An acceptor in a spherical valence band without spin–orbit coupling

The Luttinger parameters are γ₁ = 1 and γ₂ = γ₃ = 0.1. With spin-1 matrices J, in effective atomic units, H = 0.7p² − 0.3(p·J)² − 1/r. Enclose E, the lowest level with total angular momentum F = 3 and even parity, in the 3D continuum.

Bounds are rounded outwards (lower ones down, upper ones up), and each ε up to which W ≥ 0 is proved is rounded down. Gaps and percentages come from the printed numbers.

The bands' inverse masses are 0.8 and 1.4. The kinetic energy is ½p·Gp for a 9×9 matrix G, whose symmetric choice has eigenvalues 0.5 (×3), 1.1 (×5) and 2. The momenta commute, so 0.3iε_abc J_c can be added to G_ab for free, which makes them 0.8 (×8) and 2.6.

The kinetic energy is at least 0.4p², and the sector's lowest Coulomb level has n = 3, so E ≥ −1/(2·0.8·3²) ≥ −0.06945. From above, the trial function r² e^(−λr) with nℓ = 3d has ⟨H⟩ = (37/70)λ² − (1/3)λ, and λ = 0.32 gives E ≤ −0.05254.

To prove E ≥ ε, show that H − ε has no negative eigenvalue. For a share t of the kinetic energy, write H − ε = [t(p² + λ²)/2 − 1/r] + W. The bracket is diagonal in the Sturmians, which are Coulomb functions with the common exponent λ and ⟨1/r⟩ = 1. Its entries are tλn − 1, with n = radial nodes + ℓ + 1, so only the first few are negative. W is a sum of squares ‖Xψ‖². Projecting each Xψ on a few Sturmians can only lower it, and leaves a finite matrix (Bazley–Fox).

Take t = 0.79, λ = 0.39 and ε = −0.06008, so that W = ½p·(G − 0.79)p + 0.0000005. Drop the last term, which is positive. Let c₁ to c₈ be ψ's coefficients on (nℓ) = 3d, 4d, 5d, 5g, 6d, 6g, 7d, 7g. The bracket is nonnegative on all others, and on these it gives
  −0.0757c₁² + 0.2324c₂² + 0.5405c₃² + 0.5405c₄² + 0.8486c₅² + 0.8486c₆² + 1.1567c₇² + 1.1567c₈².
Projected on n ≤ 6, the term in p·(G − t)p adds
  0.1550(c₁ + 0.3846c₂ − 0.06321c₃ + 1.427c₄ − 0.1239c₅ + 0.5413c₆ − 0.06194c₇ + 0.2116c₈)²
  + 0.1718(c₂ + 0.4030c₃ − 0.07466c₄ − 0.3221c₅ + 1.408c₆ − 0.1610c₇ + 0.5502c₈)²
  + 0.1571(c₃ − 0.1852c₄ + 0.01302c₅ − 0.003735c₆ − 0.3996c₇ + 1.365c₈)²
  + 0.02181(c₄ + 0.2442c₆ − 0.03069c₈)²
  + 0.004982(c₅ − 0.2870c₆ + (2/3)c₇ − 0.6730c₈)²
  + 0.01891(c₆ + (√22/11)c₈)²
  + 0.001950(c₇)²
  + 0.01516(c₈)².
The sum has the diagonal 0.0793, 0.427, 0.726, 0.884, 0.874, 1.26, 1.19, 1.53. Eliminating c₈ down to c₁ gives the pivots 1.53, 1.18, 1.24, 0.867, 0.875, 0.676, 0.357, 0.019. With no negative pivots, E ≥ −0.06008.

Now every square is projected on n ≤ N + 1. The upper bound is Rayleigh–Ritz's on n ≤ N, with its own λ, and both are checked in interval arithmetic.
N | functions | λ | t | lower | upper | gap/binding | seconds, given λ
3 | 1 | 0.4 | 0.73 | −0.05890 | −0.0524 | 0.11 | 0.1
4 | 2 | 0.35 | 0.798 | −0.05837 | −0.0525 | 0.10 | 0.1
5 | 4 | 0.5 | 0.46 | −0.058055 | −0.057914 | 0.0024 | 0.2
7 | 8 | 0.5 | 0.46 | −0.0579915 | −0.0579736 | 3.1e-4 | 0.2
9 | 12 | 0.6 | 0.32 | −0.0579846 | −0.05798321 | 2.4e-5 | 0.1
12 | 18 | 0.6 | 0.32 | −0.05798364 | −0.057983443 | 3.4e-6 | 0.2
16 | 26 | 0.6 | 0.32 | −0.057983509 | −0.057983486 | 4.0e-7 | 0.2
The binding energy obeys 0.057983486 ≤ −E ≤ 0.057983509, and relative gaps use its lower end. The earlier lower bounds fall short of the best upper one by 20% (heaviest mass) and 3.6% (the worked projection).

At N = 9 and λ = 0.6, a small t leaves more Sturmians with tλn < 1, and a large t makes W ≥ 0 fail sooner:
t | 1/(tλ) | W ≥ 0 is proved up to ε = | lower
0.03 | 55.6 | −0.00540 | none found
0.08 | 20.8 | −0.01440 | none found
0.2 | 8.33 | −0.03600 | −0.0579857
0.32 | 5.21 | −0.05760 | −0.0579846
0.55 | 3.03 | −0.09900 | −0.0991

The best Ritz function's moments (uncertified), with the first trial's in brackets, are ⟨1/r⟩ ≈ 0.116 (0.107), ⟨r⟩ ≈ 10.1 (10.9) and ⟨p²⟩ ≈ 0.131 (0.102). The weights of ℓ = 2 and 4 are 0.9201 and 0.0799.

Other levels, bounded the same way:
sector | level | lower | upper | level − E ≥ | ≤
F = 1, even | 1 | −0.532246 | −0.532236 | −0.474263 | −0.474252
F = 2, odd | 1 | −0.130413 | −0.130408 | −0.072430 | −0.072424

Varying a factor on γ₂ and γ₃:
factor | binding at least | at most
0.3 | 0.055173 | 0.055177
0.6 | 0.055795 | 0.055796
0.9 | 0.057295 | 0.057297
1 | 0.057983 | 0.057984